Certifying the spin gap of a cuboctahedron in the Hubbard model

The 12 sites have one orbital each, and the 24 bonds are 1–2–3, 4–5, 6–7, 8–9–10, 11–12, 1–3, 1–4, 1–5, 2–6, 2–8, 3–9, 3–10, 4–6, 4–7, 5–10, 5–12, 6–8, 7–11, 7–12, 8–11, 9–11 and 10–12. The Hamiltonian is H = −t Σ hᵢⱼ + U Σ nᵢ↑nᵢ↓, where hᵢⱼ = Σσ (c†ᵢσ cⱼσ + h.c.) hops along a bond. Here t = 1 and U = 2, so energies are in units of t.

For six electrons in this finite lattice model, E(S) is the lowest energy with total spin S. Which spin lies lowest, and by how much?

Bounds are rounded outwards (lower ones down, upper ones up, after a tiny safety margin that can shift even round values). Gaps and percentages come from the rounded numbers.

The one-electron levels are −4, −2 (three times), 0 (three times) and 2 (five times), so six free electrons leave an open shell, with four in the three orbitals at −2. That level is spanned by |3⟩ − |4⟩ − |6⟩ − |7⟩ + |9⟩ + |10⟩, |1⟩ + |4⟩ + |5⟩ − |8⟩ − |9⟩ − |11⟩ and |2⟩ + |3⟩ − |4⟩ − |5⟩ − |7⟩ + |8⟩ + |9⟩ − |12⟩.

S | multiplets | free electrons | E(S) ≤ (Lanczos vector)
0 | 15,730 | −16.00 | −14.813
1 | 23,166 | −16.00 | −14.889
2 | 8,580 | −14.00 | −13.290
3 | 924 | −10.00 | −9.999

The trial states suggest Δ = E(0) − E(1) ≈ 0.076, but a positive lower bound on Δ needs a lower bound on E(0) above −14.889. We minimize ⟨H⟩ over moments for which ⟨A†B⟩ is a positive semidefinite matrix, and verify the dual solution in interval arithmetic. The sector enters as ⟨A†Z⟩ = 0 for Z = Σnᵢ − 6 and the total Sᶻ − S and S⁺, which annihilate a multiplet's top state. Moments are averaged over the 48 permutations of the sites that preserve H. Rung 0 draws A and B from 1, cᵢσ, nᵢ, nᵢ↑nᵢ↓, cᵢ↑cᵢ↓ and the spins Sᵢ, and each later rung adds a family, all together with adjoints, spin-rotated images and i ↔ j.

rung | added | moments | seconds | E(0) ≥ | E(1) ≥ | Δ ≥ | Δ ≤
0 | – | 26 and 43 | 0.1 | −16.001 | −16.001 | −1.112 | 1.188
1 | nᵢ↓cᵢ↑ on the 12 sites | 34 and 59 | 0.2 | −15.780 | −15.265 | −0.891 | 0.452
2 | Sᶻᵢcⱼ↑ + S⁻ᵢcⱼ↓ on the 24 bonds | 85 and 164 | 0.6 | −15.309 | −15.143 | −0.420 | 0.330
3 | Sᶻᵢcₖ↑ + S⁻ᵢcₖ↓ on the 36 pairs i, k two bonds apart | 229 and 480 | 4.5 | −15.165 | −15.025 | −0.276 | 0.212
4 | c†ⱼ↓cᵢ↑cᵢ↓ on the 24 bonds | 353 and 744 | 9.0 | −15.159 | −15.016 | −0.270 | 0.203
5 | nᵢcⱼ↑ on the 24 bonds | 513 and 1073 | 26 | −15.140 | −14.994 | −0.251 | 0.181
6 | c†c and cc on all 66 pairs (the D, Q and G conditions) | 619 and 1346 | 30 | −14.878 | −14.938 | 0.011 | 0.125

Rung 6 is the first to prove Δ > 0, and the last bracket is 150% as wide as the expected gap. For the other spins, rung 0 without the condition on S⁺ gives E(S) ≥ −14.001 for all S ≥ 2. So the ground state is a triplet, and these bounds put every other spin at least 0.011 higher. The differences of each rung's two lower bounds, −0.515, −0.166, −0.140, −0.143, −0.146 and 0.060 from rung 1 on, are only estimates, and rungs 1, 2, 3, 4 and 5 have the sign opposite to the trial states'.

Fixing Sᶻ = 0 alone could never prove this order, since the triplet has such a component too. At rung 6 the bound with no condition on the spin is −14.967, against −14.878 for S = 0.

Some uncertified moments at rung 6, beside the symmetry-averaged trial states', are:

moment | S = 0, optimum | S = 0, trial | S = 1, optimum | S = 1, trial
⟨Sᶻ₁⟩ | 0.000 | 0.000 | 0.083 | 0.083
⟨h₁₂⟩ | 0.655 | 0.657 | 0.657 | 0.658
electrons per orbital at −4.000 | 1.975 | 1.978 | 1.978 | 1.982
electrons per orbital at −2.000 | 1.313 | 1.318 | 1.318 | 1.321
electrons per orbital at 0.000 | 0.018 | 0.012 | 0.014 | 0.010
electrons per orbital at 2.000 | 0.006 | 0.006 | 0.006 | 0.005

For other values of U the first rungs give these lower bounds on Δ.

U | E(1) ≤ | E(0) ≤ | difference | rung 1 | rung 2 | rung 3 | rung 4 | rung 5 | rung 6
−8 | −25.553 | −29.509 | −3.956 | −5.322 | −5.211 | −5.119 | −4.941 | −4.354 | −4.267
−2 | −17.597 | −18.198 | −0.601 | −1.351 | −1.152 | −1.063 | −1.015 | −0.796 | −0.649
1 | −15.392 | −15.343 | 0.049 | −0.486 | −0.228 | −0.139 | −0.134 | −0.123 | 0.030
4 | −14.132 | −14.036 | 0.096 | −1.505 | −0.709 | −0.504 | −0.497 | −0.467 | −0.094
8 | −13.236 | −13.145 | 0.091 | −2.236 | −1.047 | −0.792 | −0.787 | −0.746 | −0.325
16 | −12.459 | −12.386 | 0.073 | −2.860 | −1.321 | −1.047 | −1.041 | −0.993 | −0.597